An electron in a nanocrystal of tetrahedral symmetry with 20 facets

In nm, the crystal is cut out by x + y − z ≤ 8, x + y + z ≤ 7 and 2x + y + z ≤ 13, with their images under permutations of x, y and z and changes of two signs. Bound the lowest eigenvalue λ of the continuum −∇² with hard walls, and the confinement energy 38.1λ/m meV for an effective mass of m = 0.067 electron masses.

Bounds are rounded outwards (lower ones down, upper ones up). Gaps, percentages and energies in meV come from the printed bounds.

facet | copies | corners | area | distance from (0, 0, 0) | copies×area/distance
x + y − z = 8 | 4 | (3/2, 1/2, −6), (3/4, 3/4, −13/2), (1/2, 3/2, −6), (1/2, 6, −3/2), (3/4, 13/2, −3/4), (3/2, 6, −1/2), (6, 3/2, −1/2), (13/2, 3/4, −3/4), (6, 1/2, −3/2) | 163√3/8 | 8√3/3 | 489/16
x + y + z = 7 | 4 | (6, −1/2, 3/2), (6, 3/2, −1/2), (3/2, 6, −1/2), (−1/2, 6, 3/2), (−1/2, 3/2, 6), (3/2, −1/2, 6) | 241√3/8 | 7√3/3 | 723/14
2x + y + z = 13 | 12 | (13/2, 3/4, −3/4), (6, 3/2, −1/2), (6, −1/2, 3/2), (13/2, −3/4, 3/4) | 7√6/8 | 13√6/6 | 63/13

The volume is 652/3 + 1687/6 + 91/2 = 544, and a ball of that volume has a lower level (Faber–Krahn), so λ ≥ 0.3848. A trial state that is constant on scaled copies of the surface gives λ ≤ π²Σ(area/distance)/(3×volume) ≈ π²×87.052/(3×544.00), at most 0.5265.

The section at height z or −z has the area S = 96 − 2z² for 0 ≤ z ≤ 1/2, 103 − 10z − 10z² for 1/2 ≤ z ≤ 3/4, 109 − 26z + 2z²/3 for 3/4 ≤ z ≤ 3/2, 112 − 30z + 2z² for 3/2 ≤ z ≤ 6 and 208 − 58z + 4z² for 6 ≤ z ≤ 13/2. By Faber–Krahn in the plane it costs at least V = (2.4048255…)²π/S, so the lowest level of −f″ + Vf is a lower bound. With each slab's least V, integrate −f″ + Vf = 0.347f downwards from f(13/2) = 0:

down to z | largest S | V ≥ | −f′/f
6.4 | 0.6400 | 28.3 | 10.9
6 | 4.000 | 4.54 | 2.68
5.6 | 6.720 | 2.70 | 1.80
5.2 | 10.08 | 1.80 | 1.40
4.8 | 14.08 | 1.29 | 1.15
4.4 | 18.72 | 0.970 | 0.962
4 | 24.00 | 0.757 | 0.815
3.6 | 29.92 | 0.607 | 0.694
3.2 | 36.48 | 0.498 | 0.591
2.8 | 43.68 | 0.415 | 0.501
2.4 | 51.52 | 0.352 | 0.419
2 | 60.00 | 0.302 | 0.343
1.6 | 69.12 | 0.262 | 0.271
1.2 | 78.76 | 0.230 | 0.202
0.8 | 88.63 | 0.204 | 0.134
0.4 | 95.68 | 0.189 | 0.066
0 | 96.00 | 0.189 | 0.0026

With no node and f still growing at the middle, λ ≥ 0.347. Among states even under x ↔ y and x ↔ −y, Liu's Crouzeix–Raviart bound (13778 faces) puts the first two levels above 0.397 and 0.736. Given the second, Lehmann–Goerisch turns each Ritz upper bound into a lower one, here with polynomials on 130 tetrahedra:

degree | functions | lower | upper | gap/upper | time
2 | 157 | 0.414 | 0.446 | 7.2% | 30 ms
3 | 544 | 0.43157 | 0.43222 | 0.15% | 70 ms
4 | 1310 | 0.431925 | 0.431972 | 0.011% | 0.2 s
6 | 4499 | 0.4319523 | 0.4319563 | 0.00093% | 0.8 s

With 0.4319523 ≤ λ ≤ 0.4319563, the energy is 245.632 to 245.635 meV, of which Faber–Krahn proves 89% and the slices 80%. The lowest level that is odd under x ↔ y lies in [0.86192, 0.86243], by the same method, so it is 244.50 to 244.80 meV higher.